¹²⁴Pm in the d5/2–g7/2 shell model with a Gaussian force, spin 0

¹²⁴Pm is modelled as eleven protons and 13 neutrons outside an inert ¹⁰⁰Sn core, in the finite basis of the orbits 1d5/2 and 0g7/2 at ε = 0 and 0.2 MeV. They interact only through the force v exp(−r₁₂²/(0.8 b)²), for oscillator orbitals of length b, with v = −40, −40, 8 and 8 MeV in triplet-even, singlet-even, triplet-odd and singlet-odd states. Bound E, the lowest of the 14 levels with spin I = 0.

After allowing for any numerical error, bounds are rounded outwards (lower ones down, upper ones up). Gaps come from the printed numbers.

Diagonal elements of the interaction V, in MeV:
d5/2–d5/2, J = 0…5: −1.25, −0.66, −0.35, −0.54, −0.15, −1.08
d5/2–g7/2, J = 1…6: −1.59, −0.77, −0.54, −0.46, −0.28, −0.63 (T = 0) and 0.21, 0.06, 0.05, −0.11, −0.01, −0.52 (T = 1)
g7/2–g7/2, J = 0…7: −1.12, −0.74, −0.39, −0.44, −0.17, −0.49, −0.07, −1.21
Between J = 0 pairs in d5/2, g7/2, V ≈ [−1.25, −0.56; −0.56, −1.12].

Average over all determinants of protons (d5/2)⁶ (g7/2)⁵, neutrons (d5/2)⁶ (g7/2)⁷. Pair counts times means of the unrounded V, isospin 0 then 1, are 21·(−0.84286) + 45·(−0.28816) for d5/2–d5/2, 36·(−0.58012) + 108·(−0.13558) for d5/2–g7/2 and 19.6875·(−0.79978) + 46.3125·(−0.19329) for g7/2–g7/2. With Σε = 2.4, this centroid, taken without regard to spin, is −88.49.

H is the sum over 276 pairs of V + (ε₁ + ε₂)/23, whose lowest eigenvalues, with their (J, T), are at least −1.785 (1, 0), −1.736 (0, 1), −1.190 (7, 0) and −1.091 (5, 0). So E ≥ 276·(−1.785) ≥ −492.66.

Minimizing ⟨H⟩ over two-body density matrices that obey necessary conditions gives a lower bound. Coupled to good angular momentum, the matrix has 43 entries, with ⟨I²⟩ = 0 and ⟨T²⟩ ≥ 2. D, Q and G require ⟨O†O⟩ ≥ 0 for O = aa, a†a† and a†a, and T1 and T2 require ⟨O†O + OO†⟩ ≥ 0 for a†a†a† and a†a†a, in blocks labelled by the rank and isospin of O. Where a row's optimum clearly violates a block not yet imposed, one is named. The last row gives up isospin averaging, to fix exactly Z = 11 valence protons.
conditions | blocks, largest size | E ≥ | gap | violated eigenvalue | time
D | 14, 3 | −368.52 | 40484% | G(1, 0): −17 | 10 ms
DQ | 28, 3 | −94.88 | 826% | G(1, 0): −0.17 | 30 ms
DG | 30, 4 | −93.89 | 683% | Q(4, 1): −0.15 | 40 ms
DQG | 44, 4 | −91.86 | 388% | T2(7/2, 1/2): −0.049 | 40 ms
+T1 | 63, 17 | −91.86 | 388% | T2(7/2, 1/2): −0.049 | 0.1 s
+T2 | 84, 49 | −91.45 | 329% | – | 0.8 s
+sharp Z | 88, 97 | −90.62 | 209% | – | 8 s
From above, diagonalization (504 states, 0.8 s) gives −89.18. So −90.62 ≤ E ≤ −89.18 MeV, with the lower bound from the +sharp Z row, whose own certificate isn't printed. Gaps to that upper bound are shares of 0.69 MeV, the trial state's gain below the centroid.

In the trial state, the DQG certificate's squares make up its gap of 2.68 MeV (G 66%, Q 34%). Of its 16 G blocks, these matter most. Listed, from unrounded values, are the lowest eigenvalue at the DQ optimum, the MeV lost if the block is dropped, its squares' value in the trial state, and the main transitions in its leading square (where that is well determined).
block | eigenvalue | loss | value | transitions
(1, 0) | −0.17 | 0.52 | 0.83 | –
(5, 0) | −0.17 | 0.43 | 0.59 | 39% g7/2→d5/2, 30% d5/2→d5/2, 20% g7/2→g7/2
(7, 0) | −0.12 | 0.17 | 0.13 | 100% g7/2→g7/2
(3, 0) | −0.17 | 0.12 | 0.17 | 56% d5/2→d5/2, 23% g7/2→g7/2, 16% g7/2→d5/2

The orbits' occupations (uncertified), and the number of pairs in the fullest J = 0 isotriplet:
optimum | d5/2 | g7/2 | pairs
DQ | 10.95 | 13.05 | 6.14
DQG | 11.12 | 12.88 | 3.76
+T1 | 11.12 | 12.88 | 3.76
+T2 | 11.40 | 12.60 | 3.72
diagonalization | 10.04 | 13.96 | 3.01

With ⟨H⟩ ≤ −89.18 added, the last rung proves that the lowest state has, on average, 8.79 to 12.00 nucleons in d5/2 and 11.99 to 15.21 in g7/2.